Alignment of CdCl₂ in 30 GW/cm²

Treat CdCl₂ as a rigid linear rotor with B = 1.386 GHz. A nonresonant laser of 30 GW/cm², polarized linearly, acts on its polarizability anisotropy of 6.6 Å³ (B3LYP/def2-TZVPPD). The coupling is 0.3163 GHz per Å³·GW/cm². In units of B, rounded, with constants dropped and nuclear spin ignored,

H = J² − 45.2 cos²θ,

where θ is the angle between axis and field. The angular momentum J has projection M = 1 on the field. Bound the lowest energy E in this sector, and its ⟨cos²θ⟩. All claims are about this model, not about experiment.

Bounds, including derived ones and the tabulated min U and max U, are rounded outwards (lower ones down, upper ones up). Slacks come from the printed numbers.

Put c = cos θ and write the state's θ dependence as (1 − c²)^(1/2)f(c). Then H takes f to −(1 − c²)f″ + 4cf′ + (2 − 45.2c²)f. Dropping the derivatives gives E ≥ −43.20, from c = −1. The field-free state f = 1 has ⟨c⟩ = 0 and ⟨c²⟩ = 0.2, so E ≤ −7.04.

For f = exp(∫W dc) the local energy is

U = 2 − 45.2c² + 4cW − (1 − c²)(W′ + W²),

and Barta's inequalities put E between its least and greatest values on [−1, 1]. The least is concave in W, so finding a good polynomial W is a convex problem.

W = 6c gives U = −4 − 51.2c² + 36c⁴, with minima −22.20 at c = ±0.84.

W = 8.53c − 3c³ gives U = −6.53 − 66.3109c² + 102.9409c⁴ − 60.18c⁶ + 9c⁸, with minima −21.090 at c = ±0.77 and −21.080 at c = ±1.

W = 11.116c − 9.133c³ + 3.747c⁵ gives U ≈ −9.116 − 85.7865c² + 243.9443c⁴ − 336.0368c⁶ + 235.1577c⁸ − 82.4827c¹⁰ + 14.04c¹², with minima −20.705 at c = ±0.67 and −20.705 at c = ±0.91.

In the table, Ritz's upper bound uses a polynomial f of one degree more than W. Degree 25 gives E ≤ −20.52488634, which is 13.5 below the field-free state's energy. Slack is the distance from min U up to that bound, relative to 13.5. The moments are those of the dual optimum, an uncertified distribution on the lowest points of U.

degree of W | min U | slack | max U | Ritz | ⟨c²⟩ | time
1 | −22.3 | 13% | −4 | −17.7 | 0.704 | 40 ms
3 | −21.10 | 4.3% | −6 | −20.30 | 0.695 | 60 ms
5 | −20.71 | 1.4% | −9 | −20.5186 | 0.695 | 90 ms
7 | −20.618 | 0.69% | −10.8 | −20.524815 | 0.696 | 100 ms
9 | −20.570 | 0.33% | −12.8 | −20.52488595 | 0.696 | 200 ms
11 | −20.552 | 0.20% | −14.2 | −20.52488633 | 0.697 | 200 ms

The state of degree 25 has ⟨c²⟩ = 0.697. Altogether −20.552 ≤ E ≤ −20.52488634, or about −28.45 GHz for CdCl₂. Barta's lower bound is closer than Ritz's upper one at degree 1.

E is concave in the coupling x = 45.2 of cos²θ, with slope −⟨cos²θ⟩. Lower bounds on either side (each from its own W), with the Ritz bound at x (rounded up), therefore enclose the slope. W of degree 1 gives E ≥ −3.4 at x = 15.2 and E ≥ −44.5 at 75.2, so (−3.4 + 20.5)/30 ≤ ⟨cos²θ⟩ ≤ (−20.5 + 44.5)/30, or 0.57 ≤ ⟨cos²θ⟩ ≤ 0.80. W of degree 3 gives E ≥ −14.4 at x = 35.2 and E ≥ −28.2 at 55.2, so (−14.4 + 20.5)/10 ≤ ⟨cos²θ⟩ ≤ (−20.5 + 28.2)/10, or 0.61 ≤ ⟨cos²θ⟩ ≤ 0.77. W of degree 11 gives E ≥ −18.478 at x = 42.2 and E ≥ −22.658 at 48.2, so (−18.478 + 20.524)/3 ≤ ⟨cos²θ⟩ ≤ (−20.524 + 22.658)/3, or 0.682 ≤ ⟨cos²θ⟩ ≤ 0.712.

Gaps and ratios use the printed bounds unless stated. Intermediate decimals and uncertified values are each rounded from full precision. The final lower bound is the table's at degree 11.